The one-dimensional soft-Coulomb model of H₂

Two electrons on a continuous line repel by w(r) = 1/√(r² + 1), in atomic units. Fixed nuclei of charges 1 and 1 at x = −2 and 2 attract each with v(x) = −1/√((x + 2)² + 1) − 1/√((x − 2)² + 1). E is the lowest triplet, and E′ the second triplet. Nuclear repulsion is not included.

Bounds, including those on v, orbital energies and Onsager's cost, are rounded outwards (lower ones down, upper ones up). Gaps come from the printed numbers.

Cutting the line at ±18 with Neumann conditions can only lower E, and v ≥ −0.113 outside. With one or two electrons out there, their repulsion dropped and the rest bounded as below, the energy is at least −0.993 − 0.113 = −1.106 or −2 × 0.113 = −0.226. So a lower bound for |x| < 18 holds on the whole line, up to −1.106.

At the nuclei, v(2) = −1/√17 − 1 = −1.243. Inside the cuts, orbitals 1 to 6 have energies of at least −0.993, −0.857, −0.508, −0.342, −0.237, −0.172. Dropping w gives E ≥ −0.993 − 0.857 = −1.850.

Onsager: w is positive definite, so the two electrons with countercharges 0.7 and 0.7 at −2 and 2 have energy ≥ 0, self-terms included. In place of their repulsion, v becomes −0.3/√((x + 2)² + 1) − 0.3/√((x − 2)² + 1), at a cost of ½(2 + 0.7² + 0.7²)w(0) + 0.49w(4) ≤ 1.609. The new levels inside the cuts give E ≥ −0.271 − 0.166 − 1.609 = −2.046, worse than dropping w.

A preliminary trial state gives E ≤ −1.57. Bazley's inequality w ≥ P[P(w + c)⁻¹P]⁻¹P − c holds for any projection P and shift c > 0. If P keeps the orbital products with energy under the cutoff −1.57 + c, all others stay at or above −1.57, and a finite matrix gives the bound. For the orbitals (1,2) alone, ⟨w⟩ ≈ 0.487 − 0.190 ≈ 0.297 would become 1/3.178 − 0.05 ≈ 0.265 at c = 0.05. The cutoff −1.52 keeps one triplet and gives −1.584. The best trial state's main configurations in the first eight orbitals have these uncertified weights.
orbitals | energy | in that matrix's lowest state | in the best trial state
(1,2) | −0.993 − 0.857 = −1.850 | 1.0000 | 0.9637
(2,3) | −0.857 − 0.508 = −1.365 | left out | 0.0289
(1,4) | −0.993 − 0.342 = −1.335 | left out | 0.0052
(2,5) | −0.857 − 0.237 = −1.094 | left out | 0.0006
(1,6) | −0.993 − 0.172 = −1.165 | left out | 0.0004
(3,4) | −0.508 − 0.342 = −0.850 | left out | 0.0002
all others | – | under 0.0005 | 0.0010

Rayleigh–Ritz with walls at ±18 gives upper bounds, and gaps are relative to w's effect, 0.277.
c | cutoff | Neumann states | lower | upper | gap | time
0.05 | −1.52 | 1 | −1.584 | −1.551 | 12% | 40 ms
0.3 | −1.27 | 4 | −1.5742 | −1.5709 | 1.2% | 40 ms
0.7 | −0.87 | 19 | −1.5733 | −1.5721 | 0.43% | 30 ms
1.5 | −0.07 | 75 | −1.57299 | −1.57283 | 0.058% | 40 ms
3 | 1.43 | 232 | −1.572948 | −1.572926 | 0.0079% | 90 ms
10 | 8.43 | 958 | −1.5729428 | −1.5729416 | 0.00043% | 1.3 s
At the fixed cutoff 1.43, c = 0.15 gives −1.5730391, c = 1.5 gives −1.5729626, c = 3 gives −1.5729476 and c = 3.3 gives only the omitted states' 1.43 − 3.3 = −1.87. Altogether −1.5729428 ≤ E ≤ −1.5729416.

The same method encloses the other state.
state | bound without w (inside the cuts) | main orbitals and weight | lower | upper | minus E
second triplet | −1.501 | (1,3), 83% | −1.2141960 | −1.2141940 | [0.3587456, 0.3587488]

Moving the two nuclei gives:
distance | nuclear repulsion | that plus E | E′ − E
3 | w(3) = 0.3162 | [−1.31113, −1.31112] | [0.32201, 0.32205]
3.5 | w(3.5) = 0.2747 | [−1.32350, −1.32349] | [0.34320, 0.34322]
4 | w(4) = 0.24253563 | [−1.3304072, −1.3304059] | [0.3587456, 0.3587488]
4.5 | w(4.5) = 0.2169 | [−1.33426, −1.33424] | [0.36959, 0.36963]
5.5 | w(5.5) = 0.1789 | [−1.33762, −1.33761] | [0.38189, 0.38191]
The total falls at each step outwards.